He₂³⁺ at a bond length of 4, lowest πu state: a lower bound from the local energy, built term by term

An electron moves around two fixed nuclei on the z axis: A, of charge 2, at z = −2, and B, of charge 2, at z = 2. Its distances are a from A and b from B. E is the lowest level with angular momentum 1 about the z axis. In atomic units, without the constant Coulomb energy between A and B,
  H = −∇²/2 + V, with V = −2/a − 2/b.
A large variational calculation gives E ≈ −1.038043 (computed), and the continuum for this symmetry starts at 0. The task is to prove a lower bound without a basis set.

The configurations are |a − b| ≤ 4 ≤ a + b. Let c = (a² + b² − 16)/(2ab), the cosine of the angle between the directions to A and B. The lowest state is unique and has no nodes beyond those that its symmetry forces, so it is χ times a function of a and b that is symmetric in a and b, where χ = x + iy. As ∇²χ = 0, ∇²(χf) = χΔf, where Δf = ∇²f + 2∇χ·∇f/χ. Then
  |∇a|² = 1, |∇b|² = 1, ∇a·∇b = c, Δa = 4/a, Δb = 4/b.

The local energy of φ = χ exp(−S) is
  W = Hφ/φ = V + ΔS/2 − |∇S|²/2.
For any state ψ of this form, integration by parts gives ⟨ψ|H − W|ψ⟩ = ∫|∇ψ − ψ∇φ/φ|²/2 ≥ 0, so E ≥ inf W (Barta's inequality). Here S must be finite inside the region. It may have cusps, but no kink across a surface, which would add a delta function to W. W is concave in the coefficients of S, so optimizing them is a convex problem with one constraint for each configuration, and only a few constraints are active. Adding a multiple of f to S changes W at the rate Δf/2 − ∇S·∇f. It can raise the best bound by at most its coefficient times the sum of these rates, weighted by the active constraints' Lagrange multipliers. Limits are for ε → 0⁺. Where W diverges, the constraint is that its leading coefficient is not negative, and the rates are those of that coefficient. The rates use the printed coefficients. Multipliers and optimized values are only computed. The multipliers add up to 1, apart from those where W diverges, and negligible ones are left out. “Proved” means that W ≥ the bound, with its denominators cleared, was verified rigorously for all configurations by Bernstein subdivision. Proved bounds are rounded down, and the gaps and their percentages come from the bounds and E as printed.

Start with S = α(a + b), for which
  W = 2(α − 1)/a + 2(α − 1)/b − α² − α²c.
With α = 1, E ≥ −2 is proved, which leaves a gap of 0.96 to the computed E.
At the optimum, the active constraints are:
  (1) a = 6, b = 2 (on the axis, on the side of B): W = −2α² + 4α/3 − 4/3, multiplier 1
  (2) a = 4 + ε, b = ε (at B): εW → 2α − 2, multiplier 1.3
Constraint (1) lies on a = 4 + b, where
  W = 2(α − 1)/b − 2α² + 2(α − 1)/(4 + b).

Each new term comes from a scan of simple ones, with constants sized from the variational wave function. Every candidate in turn is added, with all the coefficients roughly optimized, and one is picked by how much of the gap it closes, with a penalty for a long Δf. The other candidates shown are sampled afterwards, favouring those that gain, but leaving out any that beat it or nearly tie. Pairs of the candidates shown are tried too, though some may be skipped. A pair is kept only if it looks clearly better than those tried that include the term picked and have no tiny coefficient. The search also tries dropping a term that it added earlier, or changing any constant in it. These tries are reported only when they are adopted.

Round 1. About 30 candidates are tried for a term βf, including these:
  f = ln(20 + a² + b²), Δf = 4(116 + 3a² + 3b²)/(20 + a² + b²)².
  f = ln(10 + a² + b²), Δf = 12(22 + a² + b²)/(10 + a² + b²)².
  f = ln(10 + (a − b)²), Δf = 8(a − b)/(a(10 + (a − b)²)) − 8(a − b)/(b(10 + (a − b)²)) + 4(1 − c)/(10 + (a − b)²) + 8(a − b)²(c − 1)/(10 + (a − b)²)².
  f = (a − b)⁴, Δf = 16(a − b)³/a − 16(a − b)³/b + 24(1 − c)(a − b)².
With all the coefficients optimized again:
  f | rates at (1), (2) | weighted sum | best β | bound
  ln(20 + a² + b²) | −0.40, 0 | −0.4 | no gain (meaning under about 1% of what is left to gain)
  ln(10 + a² + b²) | −0.49, 0 | −0.49 | no gain
  ln(10 + (a − b)²) | −0.21, −0.62 | −1.0 | −1.1 | −1.14
  (a − b)⁴ | −170, −510 | −830 | −0.0025 | −1.20
Keep ln(10 + (a − b)²), so that S = α(a + b) + β ln(10 + (a − b)²).
With β = −1.12 and α = 0.68, E ≥ −1.142 is proved, which leaves a gap of 0.10.
At the optimum, the active constraints are:
  (1) a = 2.89, b = 2.89 (in the midplane): multiplier 0.76
  (2) a = 4.85, b = 0.85 (on the axis, on the side of B): W = −2α² + 4560α/1649 − 12800β/21437 − 4560/1649, multiplier 0.24
Constraint (1) lies on a = b, where
  W = −8α²(b² − 4)/b⁴ − β(b² − 8)/(5b²) + 4(α − 1)/b + β/5 − (α(b² − 8)/b² + α)²/2.

Round 2. About 30 candidates are tried for a term γf, including these:
  f = a² + b², Δf = 20. It makes ε²W → −8γ² at a = 1/ε + 4, b = 1/ε, so γ = 0.
  f = ab/(a + b), Δf = −4(8ab − a⁴ − a³b − ab³ − b⁴)/(ab(a + b)³).
  f = (a − b)⁴.
  f = a²/(3 + a²) + b²/(3 + b²), Δf = 10/(3 + a²) − 18a²/(3 + a²)² + 8a⁴/(3 + a²)³ + 10/(3 + b²) − 18b²/(3 + b²)² + 8b⁴/(3 + b²)³.
With all the coefficients optimized again:
  f | rates at (1), (2) | weighted sum | best γ | bound
  ab/(a + b) | −0.091, 0.61 | 0.077 | 0.29 | −1.130
  (a − b)⁴ | 0, −500 | −120 | −0.0010 | −1.064
  a²/(3 + a²) + b²/(3 + b²) | −0.095, 0.36 | 0.014 | no gain
Keep (a − b)⁴, so that S = α(a + b) + β ln(10 + (a − b)²) + γ(a − b)⁴.
With γ = −0.001, β = −0.726 and α = 0.64, E ≥ −1.065 is proved, which leaves a gap of 0.027.
At the optimum, the active constraints are:
  (1) a = 4.42, b = 1.44 (on the side of B): multiplier 0.52
  (2) a = 2.92, b = 2.92 (in the midplane): W = −5658α²/5329 + 100α/73 + 1000β/5329 − 100/73, multiplier 0.48

Round 3. About 30 candidates are tried for a term δf, including these:
  f = a²/(3 + a²) + b²/(3 + b²).
  f = ln(30 + a²) + ln(30 + b²), Δf = 10/(30 + a²) − 4a²/(30 + a²)² + 10/(30 + b²) − 4b²/(30 + b²)².
  f = a²/(10 + a) + b²/(10 + b), Δf = 10/(10 + a) − 8a/(10 + a)² + 2a²/(10 + a)³ + 10/(10 + b) − 8b/(10 + b)² + 2b²/(10 + b)³.
  f = ln(a + b), Δf = 4/(a(a + b)) + 4/(b(a + b)) − 2(1 + c)/(a + b)².
  f = ab/(a + b).
With all the coefficients optimized again:
  f | rates at (1), (2) | weighted sum | best δ | bound
  a²/(3 + a²) + b²/(3 + b²) | −0.0095, −0.087 | −0.047 | −0.087 | −1.0618
  ln(30 + a²) + ln(30 + b²) | 0.0061, 0.031 | 0.018 | 0.39 | −1.0594
  a²/(10 + a) + b²/(10 + b) | 0.020, 0.097 | 0.057 | 0.14 | −1.0572
  ln(a + b) | −0.042, −0.029 | −0.036 | −0.30 | −1.0538
  ab/(a + b) | 0.062, −0.078 | −0.0052 | no gain
Keep ln(a + b), so that S = α(a + b) + β ln(10 + (a − b)²) + γ(a − b)⁴ + δ ln(a + b).
With δ = −0.3, γ = −0.001, β = −0.717 and α = 0.692, E ≥ −1.0542 is proved, which leaves a gap of 0.016.
At the optimum, the active constraints are:
  (1) a = 3.2, b = 3.2 (in the midplane): multiplier 0.59
  (2) a = 4.68, b = 1.7 (on the side of B): multiplier 0.34
  (3) a = 3.49, b = 0.51 (between A and B, on the side of B): multiplier 0.07
Constraint (3) lies on a = 2 + 0.5ℓ, b = 2 − 0.5ℓ for some ℓ, where
  W = 24γℓ² + 4β/(10 + ℓ²) + 8βℓ/((10 + ℓ²)(4 + ℓ)) − 8βℓ/((10 + ℓ²)(4 − ℓ)) − 8βℓ²/(10 + ℓ²)² + (4α + δ − 4)/(4 + ℓ) + 16γℓ³/(4 + ℓ) + (4α + δ − 4)/(4 − ℓ) − 16γℓ³/(4 − ℓ) − (8γℓ³ + 4βℓ/(10 + ℓ²))²/2.

Round 4. About 25 candidates are tried for a term ηf, including these:
  f = ln(a² + b²), Δf = 4(16 + 3a² + 3b²)/(a² + b²)².
  f = (a − b)⁶, Δf = 24(a − b)⁵/a − 24(a − b)⁵/b + 60(1 − c)(a − b)⁴.
  f = ln(20 + a² + b²).
  f = ab/(a + b).
  f = ln(5 + (a − b)²), Δf = 8(a − b)/(a(5 + (a − b)²)) − 8(a − b)/(b(5 + (a − b)²)) + 4(1 − c)/(5 + (a − b)²) + 8(a − b)²(c − 1)/(5 + (a − b)²)².
One more from the sample is left out, because its weighted sum of rates is unreliable.
With all the coefficients optimized again:
  f | rates at (1), (2), (3) | weighted sum | best η | bound
  ln(a² + b²) | −0.12, −0.19, 1.0 | −0.065 | no gain
  (a − b)⁶ | 0, 420, 1900 | 280 | 0.000037 | −1.0450
  ln(20 + a² + b²) | −0.032, −0.076, 0.41 | −0.016 | no gain
  ab/(a + b) | −0.14, −0.078, 2.2 | 0.045 | no gain
  ln(5 + (a − b)²) | 0.31, −0.21, −0.95 | 0.045 | 0.30 | −1.0434
Keep ln(5 + (a − b)²), so that S = α(a + b) + β ln(10 + (a − b)²) + γ(a − b)⁴ + δ ln(a + b) + η ln(5 + (a − b)²).
With η = 0.3, δ = −0.3, γ = −0.0006, β = −1.236 and α = 0.686, E ≥ −1.0437 is proved, which leaves a gap of 0.0057.

In all, S = 0.686(a + b) − 1.236 ln(10 + (a − b)²) − 0.0006(a − b)⁴ − 0.3 ln(a + b) + 0.3 ln(5 + (a − b)²)
gives E ≥ −1.0437. The gap is 0.59% of the first one, and 0.54% of the binding energy. Optimized, all the terms give −1.0434, and leaving out one that was added earlier would give:
  without ln(10 + (a − b)²): −1.072
  without (a − b)⁴: −1.071
  without ln(a + b): −1.0540